A lower bound worked in full for H₂BCO, (3e, 3o)

The model geometry is planar C2v, with these bond lengths in Å: C–O 1.15; B–C 1.48; each B–H 1.20. Angles: O–C–B 180°, H1–B–C 117°. H is the Coulomb Hamiltonian of 3 electrons in the 3 natural orbitals of a ²B₁ CASSCF/cc-pVDZ solution, with 9 inner orbitals (7 a₁, 2 b₂) kept full.

Orbitals (C2v labels; main atomic weights):
1 (b₁): π(C–O); O 2p 67%, C 2p 31%
2 (b₁): mixed π; B 2p 53%, C 2p 26%
3 (b₁): π*(C–O, B–C); C 2p 32%, B 2p 28%, non-valence 29%

With E_pq = Σ_σ a†_pσ a_qσ, and leaving out the constant energy of the nuclei and inner orbitals, H = Σ h_pq E_pq + ½ Σ (pq|rs)(E_pq E_rs − δ_qr E_ps). The integrals below, rounded to whole millihartrees (mEh), define this finite model, whose lower bounds say nothing about the continuum. Those not related to them by permutation symmetry are zero.
h₁₁ = −1582, h₂₂ = −967, h₃₃ = −640, h₁₂ = 101, h₁₃ = 77, h₂₃ = −230
(11|11) = 614, (22|22) = 377, (33|33) = 486, (11|22) = 362, (11|33) = 522, (22|33) = 369
(12|12) = 83, (13|13) = 123, (23|23) = 96
(11|12) = −102, (11|13) = −89, (11|23) = 157, (12|13) = 84, (12|22) = 15, (12|23) = −52, (12|33) = −62, (13|22) = −11, (13|23) = −42, (13|33) = −73, (22|23) = 14, (23|33) = 111

Enclose its lowest doublet energy E by a trial state and a certificate short enough to check.

Energy bounds are rounded outwards (lower ones down, upper ones up), and floors on eigenvalues and the certificate's constant are rounded down. Gaps come from the printed energies.

The determinant Φ with occupations |210⟩ has E₀ = 2h₁₁ + h₂₂ + (11|11) + 2(11|22) − (12|12) = −2876. These orthogonal functions have its spin:
E₃₁²Φ/2, with coupling to Φ (13|13) = 123, lies −2h₁₁ + 2h₃₃ − (11|11) + (33|33) − 2(11|22) + 2(22|33) + (12|12) − (23|23) = 1757 above it
E₂₁E₃₁Φ, with coupling to Φ (12|13) = 84, lies −2h₁₁ + h₂₂ + h₃₃ − (11|11) + (22|22) − 2(11|22) + 2(22|33) + (12|12) − (23|23) = 1321 above it
E₂₁E₃₂Φ, with squared norm 2 and coupling to Φ −h₁₃ − (11|13) + 2(12|23) − (13|22) = −81
E₃₁E₃₂Φ, with coupling to Φ (13|23) = −42
On Φ and these, H − E₀ has the lower triangle [0; 123, 1757; 84, −105, 1321; −81, 59, −150, 1827; −42, −19, 52, 122, 1421]. The coefficients 1, −0.07, −0.07, 0.04, 0.03 give E ≤ −2876 − 19.0609/1.0139 ≤ −2894.79. Full CI, which is numerically exact, gives E ≤ −2895.933, so the correlation energy E₀ − E is 19.933 mEh.

On 3 electrons, H is a sum over pairs of K = (h + h′)/2 + v, where h and h′ act on the pair's two electrons and v is their repulsion. A doublet has on average 1.5 singlet and 1.5 triplet pairs. Each costs at least K's lowest eigenvalue for its spin (the D condition). The normalized pair 11 has 2×(−1582)/2 + 614 = −968.0, and 12 has (−1582 − 967)/2 + 362 ± 83. Here are K's blocks, as rounded lower triangles, each with a floor on its eigenvalues that was proved by exact elimination.
Singlet 11, 12, 13, 22, 23, 33: [−968.0; −72.8, −829.5; −71.4, 126.0, −466.0; 83.0, 92.6, −73.5, −590.0; 118.8, −24.5, −53.5, −142.8, −338.5; 123.0, −59.4, −48.8, 96.0, −5.7, −154.0] ≥ −1058.0
Triplet 12, 13, 23: [−995.5; −42.0, −712.0; −79.5, 30.5, −530.5] ≥ −1013.2
So E ≥ −1.5×1058.0 − 1.5×1013.2 = −3106.8, a gap of 1058% of the correlation energy.

Holes give the Q condition. The full shell has the Fock elements F₁₁ = −1582 + 614 + 2×362 − 83 + 2×522 − 123 = 594, F₂₂ = −967 + 377 + 2×362 − 83 + 2×369 − 96 = 693, F₃₃ = −640 + 486 + 2×522 − 123 + 2×369 − 96 = 1409, F₁₂ = −68, F₁₃ = −55 and F₂₃ = 125, and the energy tr(h + F) = −493. Its 3 holes have −F for h and the same repulsion, and form 1.5 singlet and 1.5 triplet pairs.
Singlet 11, 12, 13, 22, 23, 33: [20.0; −96.2, −198.5; −87.0, 178.5, −356.5; 83.0, 69.3, −73.5, −316.0; 118.8, −35.5, −70.0, −68.6, −586.0; 123.0, −59.4, −64.3, 96.0, 68.6, −923.0] ≥ −966.2
Triplet 12, 13, 23: [−364.5; 10.5, −602.5; −68.5, 14.0, −778.0] ≥ −790.4
So E ≥ −493 − 1.5×966.2 − 1.5×790.4 = −3127.9, a gap of 1164%.

Subtracting squares first does better. Let γ_pq = ⟨E_pq⟩ and Γ_pq,rs = Σ_στ ⟨a†_pσ a†_qτ a_sτ a_rσ⟩ = Γ_qp,sr = Γ_rs,pq in a real state, so that ⟨H⟩ = Σ h_pq γ_pq + ½ Σ (pr|qs) Γ_pq,rs. ‖B‖² is ⟨B†B⟩ summed over any spin components, P†_pq = a†_p↑a†_q↓ + a†_q↑a†_p↓ (one term if p = q), and σ_pq = a†_p σ a_q with Pauli's matrices.
s₁ = ‖P†₁₁ − 0.4P†₁₂ + 0.1P†₃₃ + 0.09P†₂₃‖² = 1.3462 − 1.16γ₁₁ − 0.1681γ₂₂ − 0.0181γ₃₃ + 0.8γ₁₂ + 0.072γ₁₃ − 0.018γ₂₃ + 0.5Γ₁₁,₁₁ + 0.16Γ₁₂,₁₂ + 0.16Γ₁₂,₂₁ + 0.0081Γ₂₃,₂₃ + 0.0081Γ₂₃,₃₂ + 0.005Γ₃₃,₃₃ − 0.8Γ₁₁,₁₂ + 0.18Γ₁₁,₂₃ + 0.1Γ₁₁,₃₃ − 0.072Γ₁₂,₂₃ − 0.072Γ₁₂,₃₂ − 0.08Γ₁₂,₃₃ + 0.018Γ₂₃,₃₃
s₂ = ‖P†₁₂ + 0.64P†₁₃ − 0.1P†₂₃ − 0.03P†₃₃‖² = 2.8401 − 1.4096γ₁₁ − 1.01γ₂₂ − 0.4205γ₃₃ + 0.128γ₁₂ + 0.2384γ₁₃ − 1.286γ₂₃ + Γ₁₂,₁₂ + Γ₁₂,₂₁ + 0.4096Γ₁₃,₁₃ + 0.4096Γ₁₃,₃₁ + 0.01Γ₂₃,₂₃ + 0.01Γ₂₃,₃₂ + 0.00045Γ₃₃,₃₃ + 1.28Γ₁₂,₁₃ − 0.2Γ₁₂,₂₃ + 1.28Γ₁₂,₃₁ − 0.2Γ₁₂,₃₂ − 0.06Γ₁₂,₃₃ − 0.128Γ₁₃,₂₃ − 0.128Γ₁₃,₃₂ − 0.0384Γ₁₃,₃₃ + 0.006Γ₂₃,₃₃
s₃ = ‖P†₁₁ − 0.26P†₁₃ + 0.09P†₃₃ + 0.05P†₂₃‖² = 1.1483 − 1.0676γ₁₁ − 0.0025γ₂₂ − 0.0782γ₃₃ + 0.026γ₁₂ + 0.5668γ₁₃ − 0.009γ₂₃ + 0.5Γ₁₁,₁₁ + 0.0676Γ₁₃,₁₃ + 0.0676Γ₁₃,₃₁ + 0.0025Γ₂₃,₂₃ + 0.0025Γ₂₃,₃₂ + 0.00405Γ₃₃,₃₃ − 0.52Γ₁₁,₁₃ + 0.1Γ₁₁,₂₃ + 0.09Γ₁₁,₃₃ − 0.026Γ₁₃,₂₃ − 0.026Γ₁₃,₃₂ − 0.0468Γ₁₃,₃₃ + 0.009Γ₂₃,₃₃
s₄ = ‖P†₂₂ + 0.28P†₁₁ + 0.03P†₃₃‖² = 1.0793 − 0.0784γ₁₁ − γ₂₂ − 0.0009γ₃₃ + 0.0392Γ₁₁,₁₁ + 0.5Γ₂₂,₂₂ + 0.00045Γ₃₃,₃₃ + 0.28Γ₁₁,₂₂ + 0.0084Γ₁₁,₃₃ + 0.03Γ₂₂,₃₃
s₅ = ‖σ₁₁ − 0.53σ₁₂ + 0.2σ₁₃ − 0.01σ₂₁‖² = 3.0003γ₁₁ + 0.8427γ₂₂ + 0.12γ₃₃ − 3.18γ₁₂ + 1.2γ₁₃ − 0.636γ₂₃ − 3Γ₁₁,₁₁ − 0.562Γ₁₂,₁₂ − 0.281Γ₁₂,₂₁ − 0.08Γ₁₃,₁₃ − 0.04Γ₁₃,₃₁ + 3.24Γ₁₁,₁₂ − 1.2Γ₁₁,₁₃ − 0.0318Γ₁₁,₂₂ + 0.012Γ₁₁,₂₃ + 0.424Γ₁₂,₁₃ + 0.212Γ₁₂,₃₁

In ⟨H⟩ − 556.5s₁ − 114s₂ − 291.6s₃ − 291s₄ − 69.4s₅, these coefficients change:
constant: −1.3462×556.5 − 2.8401×114 − 1.1483×291.6 − 1.0793×291 ≥ −1721.86
γ₁₁: −1582 + 1.16×556.5 + 1.4096×114 + 1.0676×291.6 + 0.0784×291 − 3.0003×69.4 ≈ −649.86
γ₂₂: −967 + 0.1681×556.5 + 1.01×114 + 0.0025×291.6 + 291 − 0.8427×69.4 ≈ −525.07
γ₃₃: −640 + 0.0181×556.5 + 0.4205×114 + 0.0782×291.6 + 0.0009×291 − 0.12×69.4 ≈ −567.25
γ₁₂: 202 − 0.8×556.5 − 0.128×114 − 0.026×291.6 + 3.18×69.4 ≈ −44.68
γ₁₃: 154 − 0.072×556.5 − 0.2384×114 − 0.5668×291.6 − 1.2×69.4 ≈ −161.8
γ₂₃: −460 + 0.018×556.5 + 1.286×114 + 0.009×291.6 + 0.636×69.4 ≈ −256.62
Γ₁₁,₁₁: 307 − 0.5×556.5 − 0.5×291.6 − 0.0392×291 + 3×69.4 ≈ 79.74
Γ₁₂,₁₂: 362 − 0.16×556.5 − 114 + 0.562×69.4 ≈ 197.96
Γ₁₂,₂₁: 83 − 0.16×556.5 − 114 + 0.281×69.4 ≈ −100.54
Γ₁₃,₁₃: 522 − 0.4096×114 − 0.0676×291.6 + 0.08×69.4 ≈ 461.15
Γ₁₃,₃₁: 123 − 0.4096×114 − 0.0676×291.6 + 0.04×69.4 ≈ 59.37
Γ₂₂,₂₂: 188.5 − 0.5×291 = 43
Γ₂₃,₂₃: 369 − 0.0081×556.5 − 0.01×114 − 0.0025×291.6 ≈ 362.62
Γ₂₃,₃₂: 96 − 0.0081×556.5 − 0.01×114 − 0.0025×291.6 ≈ 89.62
Γ₃₃,₃₃: 243 − 0.005×556.5 − 0.00045×114 − 0.00405×291.6 − 0.00045×291 ≈ 238.85
Γ₁₁,₁₂: −204 + 0.8×556.5 − 3.24×69.4 ≈ 16.34
Γ₁₁,₁₃: −178 + 0.52×291.6 + 1.2×69.4 ≈ 56.91
Γ₁₁,₂₂: 83 − 0.28×291 + 0.0318×69.4 ≈ 3.73
Γ₁₁,₂₃: 168 − 0.18×556.5 − 0.1×291.6 − 0.012×69.4 ≈ 37.84
Γ₁₁,₃₃: 123 − 0.1×556.5 − 0.09×291.6 − 0.0084×291 ≈ 38.66
Γ₁₂,₁₃: 314 − 1.28×114 − 0.424×69.4 ≈ 138.65
Γ₁₂,₂₃: −104 + 0.072×556.5 + 0.2×114 ≈ −41.13
Γ₁₂,₃₁: 168 − 1.28×114 − 0.212×69.4 ≈ 7.37
Γ₁₂,₃₂: −22 + 0.072×556.5 + 0.2×114 ≈ 40.87
Γ₁₂,₃₃: −84 + 0.08×556.5 + 0.06×114 = −32.64
Γ₁₃,₂₃: −124 + 0.128×114 + 0.026×291.6 ≈ −101.83
Γ₁₃,₃₂: −84 + 0.128×114 + 0.026×291.6 ≈ −61.83
Γ₁₃,₃₃: −146 + 0.0384×114 + 0.0468×291.6 ≈ −127.98
Γ₂₂,₃₃: 96 − 0.03×291 = 87.27
Γ₂₃,₃₃: 222 − 0.018×556.5 − 0.006×114 − 0.009×291.6 ≈ 208.67
Sharing each, unrounded, among its equal moments gives new integrals, and a new K.
Singlet 11, 12, 13, 22, 23, 33: [−490.37; −4.24, −490.04; −16.96, 8.86, −88.04; 3.73, 5.42, −73.54, −439.07; 26.75, −40.58, −93.00, −70.93, −93.91; 38.66, −23.08, −147.70, 87.27, 56.83, −89.54] ≥ −495.23
Triplet 12, 13, 23: [−288.96; 1.49, −206.78; −0.55, −31.17, −273.16] ≥ −288.99
So E ≥ −1721.86 − 1.5×495.23 − 1.5×288.99 = −2898.19, a gap of 11%, and with the short trial state −2898.19 ≤ E ≤ −2894.79.

What each square buys, with the weights optimized afresh each time:
square | E ≥ with those up to it | E ≥ with all but it
s₁ | −3075.2 | −3027.9
s₂ | −2958.9 | −2973.5
s₃ | −2929.5 | −2934.9
s₄ | −2919.5 | −2929.5
s₅ | −2898.2 | −2919.5

A semidefinite program over all squares of aa, a†a† and a†a (DQG) certifies −2896.207 (a gap of 1.4%, in 0.02 s). Adding T1 and T2′, the sums of two squares of cubic operators whose three-electron terms cancel, gives −2895.934 (exact but for rounding).